An electron and a repulsive charge in a disc with a harmonic potential: Temple and Lehmann bounds

In effective atomic units, H = −½∇² + 1/r + 0.03125r² acts in the 2D continuum region r < 3, with ψ = 0 at r = 3. States go as e^(imφ). Enclose E, the second level with m = 0. Levels are counted within that sector.

Bounds, including intermediate ones, are rounded outwards (lower ones down, upper ones up). Gaps and percentages come from the printed numbers.

If E < ρ ≤ E₃, the third level, then (H − E)(H − ρ) ≥ 0. That gives Temple's E ≥ ⟨H⟩ − variance/(ρ − ⟨H⟩) whenever ⟨H⟩ < ρ. Since 1/r + 0.03125r² ≥ 0.594, and the third level without it is at least 4.16, E₃ ≥ 4.754. Rounding down, take ρ = 4.7.

Put r = 3x and write the radial function as f(x). On 0 < x < 1,
  Hf = [−16x f″ − 16f′ + (96 + 81x³)f]/(288x).
The measure is x dx, and f needs f(1) = 0. In two dimensions ⟨H²⟩ diverges without the cusp f′(0) = 6f(0), so that is imposed too. The first four basis functions are
  f₁ = 1 + 6x − 7x²,  Hf₁ = 32/9 − (7/3)x + (9/32)x² + (27/16)x³ − (63/32)x⁴
  f₂ = x² − x³,  Hf₂ = −2/9 + (5/6)x − (1/3)x² + (9/32)x⁴ − (9/32)x⁵
  f₃ = x³ − x⁴,  Hf₃ = −½x + (11/9)x² − (1/3)x³ + (9/32)x⁵ − (9/32)x⁶
  f₄ = x⁴ − x⁵,  Hf₄ = −(8/9)x² + (31/18)x³ − (1/3)x⁴ + (9/32)x⁶ − (9/32)x⁷
i, j | ⟨fᵢ, fⱼ⟩ | ⟨fᵢ, Hfⱼ⟩ | ⟨Hfᵢ, Hfⱼ⟩
1, 1 | 41/30 | 20503/11520 | 28694033/11612160
1, 2 | 1/12 | 981/8960 | 42720589/255467520
2, 2 | 1/168 | 767/80640 | 2835709/127733760
1, 3 | 43/840 | 3365/48384 | 16566679/127733760
2, 3 | 1/252 | 67/9504 | 17358953/830269440
3, 3 | 1/360 | 7607/1330560 | ≈0.0221696078
1, 4 | 17/504 | 127063/2661120 | ≈0.110517737
2, 4 | 1/360 | 2389/443520 | ≈0.0198267764
3, 4 | 1/495 | 121189/25945920 | 5636591/249080832
4, 4 | 1/660 | 208469/51891840 | ≈0.0243055354

The 2×2 secular equation ε² − 4.48984ε + 4.15031 ≈ 0 has roots 1.3019 and 3.1880 (rounded up), so E ≤ 3.1880. Lehmann's vector, which maximizes the Temple bound, is near
  f = f₁ − 15f₂ = 1 + 6x − 22x² + 15x³,
  Hf = 62/9 − (89/6)x + (169/32)x² + (27/16)x³ − (99/16)x⁴ + (135/32)x⁵,
with ⟨H⟩ = 25613/8304 ≈ 3.08 and variance 2.379. Subtracting 2.379/1.62 ≈ 1.47 gives E ≥ 1.61.
The 3×3 secular equation ε³ − 10.89387ε² + 32.66159ε − 26.12876 ≈ 0 has roots 1.2877, 3.1366 and 6.4698 (rounded up), so E ≤ 3.1366. Lehmann's vector is near
  f = f₁ − 24f₂ + 13f₃ = 1 + 6x − 31x² + 37x³ − 13x⁴,
  Hf = 80/9 − (173/6)x + (6961/288)x² − (127/48)x³ − (279/32)x⁴ + (333/32)x⁵ − (117/32)x⁶,
with ⟨H⟩ = 143867/45408 ≈ 3.1683 and variance 0.87854. Subtracting 0.87854/1.5317 ≈ 0.5736 gives E ≥ 2.594.
The 4×4 secular equation ε⁴ − 22.1874ε³ + 152.928ε² − 380.012ε + 280.377 ≈ 0 has roots 1.2876, 3.0293, 6.1147 and 11.756 (rounded up), so E ≤ 3.0293. Lehmann's vector is near
  f = f₁ + 5f₂ − 65f₃ + 46f₄ = 1 + 6x − 2x² − 70x³ + 111x⁴ − 46x⁵,
  Hf = 22/9 + (103/3)x − (3895/32)x² + (14771/144)x³ − (763/48)x⁴ − (315/16)x⁵ + (999/32)x⁶ − (207/16)x⁷,
with ⟨H⟩ ≈ 3.03540 and variance 0.052451. Subtracting 0.052451/1.6646 ≈ 0.03151 gives E ≥ 3.0038.

More polynomials close the gap, which is given relative to Δ = E₃ − E ≈ 2.69:
functions | Ritz upper | Temple with Ritz's vector | Lehmann lower | gap/Δ | seconds
2 | 3.2 | 1.5 | 1.6 | 0.59 | 0.003
3 | 3.14 | 2.36 | 2.61 | 0.20 | 0.004
4 | 3.030 | 2.956 | 3.005 | 0.0093 | 0.005
5 | 3.028 | 3.002 | 3.016 | 0.0045 | 0.007
7 | 3.026650 | 3.026452 | 3.026560 | 3.3e-5 | 0.01
9 | 3.02664588 | 3.02664534 | 3.02664565 | 8.6e-8 | 0.01

The lower bound that each floor gives, with four functions (the last is min Hψ/ψ for a polynomial with two nodes):
floor | ρ | Lehmann
potential's minimum | 4.754 | 3.0060
local energy | 5.71 | 3.0165
At ρ = 4.7, raising the lower bound from 3.005 to 3.02664565 closes 87% of the 4-function gap.

Local-energy bounds on the lowest level at four values of m:
m | lower | upper
0 | 1.2875 | 1.2876
1 | 1.5700 | 1.5701
2 | 2.1487 | 2.1488
3 | 2.9125 | 2.9126
So E lies above the lowest levels of m = 0, 1, 2 and 3.